Exactly solvable pieces for the spin-1 Heisenberg model on a modulated kagome lattice, J = (−1, −3/4, 1)

Spins 1 sit on an infinite kagome lattice with a periodic pattern of couplings. Its 2D cell has six sites (A1, A2, B1, B2, C1, C2), and B1(0,−1) is B1 shifted by (0,−1) cells. Each cell's twelve bonds form three symmetry classes:
class 1, J₁ = −1: A1–B1, A1–B2, A2–B1(0,−1), A2–B2 (making chains)
class 2, J₂ = −3/4: A1–C1, A1–C2, A2–C1(1,−1), A2–C2(1,0) (making chains)
class 3, J₃ = 1: B1–C1, B1–C1(1,0), B2–C2, B2–C2(1,0) (making chains)
H = Σ J Sᵢ·Sⱼ counts each bond once, with ħ = 1. Bound the ground-state energy per site, e.

Decimal bounds are rounded outwards (lower ones down, upper ones up). Gaps and percentages come from the printed numbers.

Let cₖ be the mean of ⟨S·S⟩ over class k. The classes have 2/3, 2/3 and 2/3 bonds per site, so e = −(2/3)c₁ − (1/2)c₂ + (2/3)c₃. An operator inequality on a small piece, averaged over its symmetry copies, constrains c₁, c₂ and c₃ in any state. Minimizing e under such constraints gives a lower bound. A piece's sites are numbered as listed, and a sum of spins shares its letter with its quantum number.

Single bonds allow −2 ≤ c₁, c₂, c₃ ≤ 1, so e ≥ −5/2, with the optimum c = (1, 1, −2).

Stars.
(a) On the two-arm star {B1, C1, C1(1,0)}, K = S₂+S₃ and T = S₁+K give S₁·K = (1/2)T(T+1) − (1/2)K(K+1) − 1, with minimum −3 at (K, T) = (2, 1) (next −2 at (1, 0), then −1 at (1, 1) and (2, 2)). Its two bonds of class 3 give 2c₃ ≥ −3, which the last optimum's −4 violates.
By c₁ ≤ 1, c₂ ≤ 1 and (a), e = (2/3)(−c₁) + (1/2)(−c₂) + (1/3)(2c₃) ≥ −2/3 − 1/2 − 1 = −13/6, now at c = (1, 1, −3/2).

Simplices gain nothing, as c = (1, 1, −3/2) still satisfies the one inequality kept for these pieces: c₁ + c₂ + c₃ ≥ −3, from equal weights on the triangle {A1, B1, C1}.

Pieces with weighted inner bonds.
(b) On the triangle {A1, B1, C1}, K = S₂+S₃ and T = S₁+K give −S₁·K + S₂·S₃ = −(1/2)T(T+1) + K(K+1) − 1, with minimum −2 at (K, T) = (0, 1) and (1, 2) (next −1 at (2, 3), then 0 at (1, 1)). Its bonds 1–2 (class 1), 1–3 (class 2) and 2–3 (class 3), counted with their weights, give −c₁ − c₂ + c₃ ≥ −2, which the last optimum's −7/2 violates.
By c₁ ≤ 1, (a) and (b), e = (1/6)(−c₁) + (1/12)(2c₃) + (1/2)(−c₁ − c₂ + c₃) ≥ −1/6 − 1/4 − 1 = −17/12, now at c = (1, −1/2, −3/2).

Trial states give upper bounds.
Point the spins in a plane, with A1 at 0°, A2 at 0°, B1 at 45°, B2 at 45°, C1 at 270°, C2 at 270° in every cell. Then c₁ = cos 45°, c₂ = cos 90° and c₃ = cos 135°, so e ≤ −0.9428.
Put C1 and C2 down and A1, A2, B1 and B2 up in every cell. Then 0 of 4, 4 of 4 and 4 of 4 bonds are antiparallel, so c = (1, −1, −1) and e ≤ −5/6 < −0.8333.
On each antiparallel bond of class 3, with i up and j down, now apply exp(−2iθ SˣᵢSʸⱼ), and write s = sin θ, u = cos θ. These gates commute, and a partner of spin S shortens a site's mean spin by u^(2S). Summing 2S over a site's partners gives m = 0 (A1, A2) and 4 (B1, B2, C1, C2). With g = uᵐ⁻¹, a gated bond's ⟨S·S⟩ is multiplied by gᵢgⱼ + s(gᵢ + gⱼ), and any other's by u^(2S) for each partner that its ends don't share:
  c₁ = u⁴
  c₂ = −u⁴
  c₃ = −u⁶ − 2su³
At s = 0.24, c ≈ (0.8881, −0.8881, −1.2761) and e ≤ −0.9987.

Each row keeps the pieces above it, except in the last column. Gaps run from the exact fractions above to the −0.9987 of the gated state, relative to its magnitude.
pieces added | inequalities kept for these pieces (the strongest for each left side) | e ≥ | gap | e ≥ from these and single bonds
single bonds | 6 | −2.5000 | 150% | −2.5000
stars | 12 | −2.1667 | 117% | −2.1667
simplices | 1 | −2.1667 | 117% | −2.5000
pieces with weighted inner bonds | 31 | −1.4167 | 42% | −1.4445
The last column also rests on:
  c₁ + 2c₂ + 4c₃ ≥ −7, from weights 2 (1–2, 1–3, 1–4) and 1 (3–4) on the tailed triangle {C1, B1(−1,0), A1, B1}
  for pieces with weighted inner bonds, e = (5/36)(−c₁) + (5/9)(−c₁ − c₂ + c₃) + (1/36)(c₁ + 2c₂ + 4c₃) ≥ −5/36 − 10/9 − 7/36 = −13/9
Of the inequalities kept in all rows together, 40 aren't printed above, as no bound in the table needs them.

So −1.4167 ≤ e ≤ −0.9987. The gated state leaves slack 0.1119 in c₁ ≤ 1, 0.4478 in (a) and 0.7239 in (b). Multiplied by 1/6, 1/12 and 1/2, that is 4%, 9% and 87% of the gap of 0.4180. With e ≤ −0.9987, single bonds and the lettered inequalities force c₁ ≥ −0.752; c₂ ≥ −1.336; −1.500 ≤ c₃ ≤ 0.252.

Varying J₃ alone also uses:
  −2c₁ − 2c₂ + c₃ ≥ −3, from weights 1 (2–3) and −2 (1–2, 1–3) on the triangle {A1, B1, C1}
The bound is then a broken line:
J₃ | optimal c | e ≥
0 to 3/8 | (1, 1, 1) | −7/6 + (2/3)J₃
3/8 to 3/4 | (1, 0, −1) | −2/3 − (2/3)J₃
3/4 to 2 | (1, −1/2, −3/2) | −5/12 − J₃
From J₃ = 0 to 3/8 the bound equals the energy of the fully polarized state, which is therefore a ground state there.